The transverse-field Ising model on a gyroelongated triangular bipyramid, at Γ = 3

With Pauli matrices on 8 sites, H = C − Γ Σ Xᵢ and C = Σ J ZᵢZⱼ over 18 bonds:
J = 2 on 1–2, 1–3, 1–7, 2–3, 2–7, 3–7, 4–5, 4–6, 4–8, 5–6, 5–8, 6–8
J = 1 on 1–4, 1–5, 2–5, 2–6, 3–4, 3–6
Bound the lowest energy E₀.

Bounds are rounded outwards (lower ones down, upper ones up), and the values g(b) are rounded down before they are summed. Errors come from the printed bounds.

C is least, −10, in 18 configurations, such as {2,3,4,5} down, which frustrates 1–7, 2–3, 2–5, 3–4, 4–5, 6–8. So −10 − 8×3 = −34 ≤ E₀ ≤ −24, the energy with every X = 1. Give each site half of its bonds' energy, of size at most ½Σ|J|. Xᵢ anticommutes with that, so E₀ ≥ −2×√(3² + 3²) − 6×√(3² + 4²) ≥ −38.486. That ignores frustration. Sharing out only 0.3C, and bounding the rest by C's minimum, E₀ ≥ −0.7×10 − 2×√(3² + 0.9²) − 6×√(3² + 1.2²) ≥ −32.651.

No off-diagonal element is positive, so E₀ ≥ min Hψ/ψ over configurations, for any ψ > 0 (Barta). Take ψ = r^(C/2) with r = 0.89. If flipping site i raises C by 2bᵢ, then Hψ/ψ = Σ g(bᵢ) with g(b) = −b/2 − 3×0.89ᵇ, which is at least −5.181 at b = 8, −4.491 at 6, −3.883 at 4, −3.377 at 2, −3 at 0, −2.788 at −2, −2.782 at −4, −3.037 at −6, −3.621 at −8. The worst configuration at each value of C:
C | configurations | down spins of the worst | Hψ/ψ
−10 | 18 | {2,3,4,5} | 2g(4) + 6g(2) ≥ −28.028
−6 | 68 | {2,4,7} | g(8) + g(4) + 3g(2) + 3g(−2) ≥ −27.559
−2 | 78 | {2,4} | 2g(8) + 6g(−2) ≥ −27.09
2 | 30 | {4,7} | g(8) + g(6) + 3g(−2) + 3g(−4) ≥ −26.382
6 | 18 | {1,2} | 2g(4) + g(2) + g(0) + g(−4) + 3g(−6) ≥ −26.036
10 | 24 | {1,7} | g(4) + g(2) + 2g(0) + 3g(−6) + g(−8) ≥ −25.992
14 | 12 | {1} | g(8) + g(−2) + 2g(−4) + 3g(−6) + g(−8) ≥ −26.265
18 | 6 | {7} | g(6) + 3g(−4) + g(−6) + 3g(−8) ≥ −26.737
30 | 2 | {} | 2g(−6) + 6g(−8) ≥ −27.8
So Barta's bound is E₀ ≥ −28.028.

The eigenvector certifies −26.75886 ≤ E₀ ≤ −26.75885. It has mean X ≈ 0.92, and weight ≈ 0.21 on the 18 minima of C. Optimized Barta and Rayleigh bounds, with sizes counted after symmetry, and errors from that upper end relative to the 2.75885 that it gains below −24:
  log ψ ∝ C (1 parameter): −28.003 (45%) and −26.717 (1.5%)
  a weight per bond (3 parameters): −27.948 (43%) and −26.727 (1.2%)
  + ZᵢZⱼ at distance 2 (5 parameters): −27.196 (16%) and −26.7554 (0.13%)
  + all ZᵢZⱼ (6 parameters): −27.094 (12%) and −26.7560 (0.10%)
  + any function of each bᵢ (12 parameters): −26.784 (0.91%) and −26.7588 (<0.01%)
Minimizing ⟨H⟩ subject only to ⟨O†O⟩ ≥ 0 needs no enumeration. It gives −26.896 (5.0%; 20 moments) with O spanned by 1 and single Paulis, −26.896 (5.0%; 42 moments) with bond ZZ too and −26.7602 (0.049%; 219 moments, 0.3 s) with all bond strings.

The two simple lower bounds at other fields, each retuned, with wC shared out among the sites and the rest bounded by C's minimum:
Γ | w | anticommutation ≥ | r | Barta ≥ | E₀ ≤
0.25 | 0 | −12.00 | 0.674 | −10.79 | −10.23
1 | 0.1 | −17.56 | 0.7971 | −14.62 | −13.17
10 | 0.95 | −85.49 | 0.9566 | −81.67 | −81.12